Bottom of the lowest band, from local energies, in an orthorhombic lattice with space group Pba2

A particle in the infinite continuum has H = −∇² + V, where

V = 4 C₁ + 2 C₂ − 5 C₃ + 2.5 C₄
C₁ = cos z
C₂ = sin z
C₃ = cos x cos y cos z
C₄ = sin 2x sin y

The coordinates are the phases bᵢ·r of the cell's reciprocal basis, so ∇² = ∂x² + 1.5∂y² + 2∂z², with energies in units of ħ²b₁²/2m. Reciprocal vectors G = (h, j, l) have integer entries, and |G|² = h² + 1.5j² + 2l². Bound the least energy E₀, which is measured from V's mean.

Bounds are rounded outwards (lower ones down, upper ones up). Percentages come from the printed numbers.

Term by term V ≥ −(4×1 + 2×1 + 5×1 + 2.5×1) = −13.5, and subdividing the cell proves V ≥ v = −9.23. To improve on E₀ ≥ −9.23, write H = (∇ + ∇S)†·(∇ + ∇S) + ε, with S real and periodic. Here ε = V + ∇²S − |∇S|² is the local energy of exp(−S). The first term is nonnegative and annihilates exp(−S), so min ε ≤ E₀ ≤ max ε (Barta).

Build S from C₁, C₂, C₃ and C₄. Each symmetrized wave C below has −∇²C = tC, so its coefficient in ∇Cᵢ·∇Cⱼ is that in CᵢCⱼ times (tᵢ + tⱼ − t)/2.

wave | t | size at most
C₁ | 2 | 1
C₂ | 2 | 1
C₃ | 4.5 | 1
C₄ | 5.5 | 1
C₅ = cos x cos y | 2.5 | 1
C₆ = cos 2x | 4 | 1
C₇ = cos 2y | 6 | 1
C₈ = sin 2x sin y cos z | 7.5 | 1
C₉ = sin 2x sin y sin z | 7.5 | 1
C₁₀ = cos 2z | 8 | 1
C₁₁ = sin 2z | 8 | 1
C₁₂ = sin x sin 2y cos z | 9 | 1
C₁₃ = cos 2x cos 2y | 10 | 1
C₁₄ = cos x cos y cos 2z | 10.5 | 1
C₁₅ = cos x cos y sin 2z | 10.5 | 1
C₁₆ = cos 2x cos 2z | 12 | 1
C₁₇ = cos 2y cos 2z | 14 | 1
C₁₈ = cos 4x | 16 | 1
C₁₉ = sin 3x sin 2y cos z | 17 | 1
C₂₀ = cos 2x cos 2y cos 2z | 18 | 1
C₂₁ = cos 4x cos 2y | 22 | 1

C₁² = 1/2 + (1/2) C₁₀, so |∇C₁|² = 1 − C₁₀
C₁C₂ = (1/2) C₁₁, so ∇C₁·∇C₂ = −C₁₁
C₁C₃ = (1/2) C₅ + (1/2) C₁₄, so ∇C₁·∇C₃ = C₅ − C₁₄
C₁C₄ = C₈, so ∇C₁·∇C₄ = 0
C₂² = 1/2 − (1/2) C₁₀, so |∇C₂|² = 1 + C₁₀
C₂C₃ = (1/2) C₁₅, so ∇C₂·∇C₃ = −C₁₅
C₂C₄ = C₉, so ∇C₂·∇C₄ = 0
C₃² = 1/8 + (1/8) C₆ + (1/8) C₇ + (1/8) C₁₀ + (1/8) C₁₃ + (1/8) C₁₆ + (1/8) C₁₇ + (1/8) C₂₀, so |∇C₃|² = 9/16 + (5/16) C₆ + (3/16) C₇ + (1/16) C₁₀ − (1/16) C₁₃ − (3/16) C₁₆ − (5/16) C₁₇ − (9/16) C₂₀
C₃C₄ = (1/4) C₁₂ + (1/4) C₁₉, so ∇C₃·∇C₄ = (1/8) C₁₂ − (7/8) C₁₉
C₄² = 1/4 − (1/4) C₇ − (1/4) C₁₈ + (1/4) C₂₁, so |∇C₄|² = 11/8 − (5/8) C₇ + (5/8) C₁₈ − (11/8) C₂₁

For S = s₁C₁ + s₂C₂ + s₃C₃ + s₄C₄, ε has mean −s₁² − s₂² − 0.5625 s₃² − 1.375 s₄², and its terms include C₁ times 4 − 2 s₁, C₂ times 2 − 2 s₂, C₃ times −5 − 4.5 s₃ and C₄ times 2.5 − 5.5 s₄.

The coefficients 2, 1, −10/9 and 5/11 would make ∇²S cancel V. Tuned for a term-by-term estimate, S = 0.086 C₂ − 0.82 C₃ + 0.45 C₄ gives
ε = −0.6640585 + 4 C₁ + 1.828 C₂ − 1.31 C₃ + 0.025 C₄ − 0.210125 C₆ + 0.0004875 C₇ − 0.049421 C₁₀ + 0.09225 C₁₂ + 0.042025 C₁₃ − 0.14104 C₁₅ + 0.126075 C₁₆ + 0.210125 C₁₇ − 0.1265625 C₁₈ − 0.64575 C₁₉ + 0.378225 C₂₀ + 0.2784375 C₂₁.
The waves add up to at most 9.464 in size, so E₀ ≥ −10.13, which is no better than v.

Tuned for the true minimum, S = 0.47 C₁ + 0.36 C₂ − 0.79 C₃ + 0.31 C₄ gives
ε = −0.83369375 + 3.06 C₁ + 1.28 C₂ − 1.445 C₃ + 0.795 C₄ + 0.7426 C₅ − 0.19503125 C₆ − 0.05695625 C₇ + 0.05229375 C₁₀ + 0.3384 C₁₁ + 0.061225 C₁₂ + 0.03900625 C₁₃ − 0.7426 C₁₄ − 0.5688 C₁₅ + 0.11701875 C₁₆ + 0.19503125 C₁₇ − 0.0600625 C₁₈ − 0.428575 C₁₉ + 0.35105625 C₂₀ + 0.1321375 C₂₁.
At (0, π, π), ε ≈ −4.76, and subdivision proves −5.05 ≤ ε ≤ 4.7 everywhere.

Since min ε is concave in S, it can be maximized numerically, and then proved by subdivision. The listed waves join S in order of their terms' sizes in the last ε above. The shortfall is measured from the upper end of −3.839 ≤ E₀ ≤ −3.838, which Ritz's method and a Schur complement give in 466 fully symmetric functions (the ground state is positive, so it has that symmetry).

waves in S | rounded coefficients of C₁, C₂, C₃, C₄ | E₀ ≥ | relative shortfall | time
C₁, C₂, C₃ and C₄ | 0.47, 0.36, −0.79, 0.30 | −5.05 | 32% | 0.1 s
+ C₅, C₁₄ | 0.93, 0.33, −0.57, 0.29 | −4.57 | 19% | 0.3 s
+ C₁₅, C₁₉, C₂₀ | 0.93, 0.39, −0.73, 0.30 | −4.48 | 17% | 0.6 s
+ C₆, C₁₁, C₁₆, C₁₇, C₂₁ | 1.0, 0.43, −0.67, 0.34 | −4.28 | 12% | 2.6 s
+ C₇, C₈, C₉, C₁₀, C₁₂, C₁₃, C₁₈ | 1.0, 0.44, −0.63, 0.34 | −4.10 | 6.8% | 0.6 s
+ 21 more from the previous row's ε | 1.3, 0.49, −0.63, 0.38 | −4.00 | 4.2% | 1.5 s

Second-order perturbation theory gives −4²×(1/2)/2 − 2²×(1/2)/2 − 5²×(1/8)/4.5 − 2.5²×(1/4)/5.5 ≈ −5.979, which is provably too low, by about 56% of |E₀|.

Scale V by λ, and compare the first row's bound and relative shortfall with those of the Schur complement on the 8 functions of least t, which lowers λV among the rest to a floor proved afresh for each λ. Barta's bounds use the unrounded coefficients.

λ | E₀ at most | floor of λV | rounded coefficients in S | Barta | Schur
0.25 | −0.3502 | −2.31 | 0.24, 0.16, −0.27, 0.11 | −0.725 (107%) | −0.3542 (1.1%)
1 | −3.838 | −9.23 | 0.47, 0.36, −0.79, 0.30 | −5.05 (32%) | −5.24 (37%)
4 | −25.3 | −36.9 | 0.90, 0.71, −1.9, 0.70 | −27.2 (7.5%) | −37.7 (49%)
16 | −124.0 | −148 | 1.8, 1.4, −4.0, 1.6 | −126.8 (2.3%) | −172 (39%)

Barta's bound is the higher only at λ = 1, 4 and 16.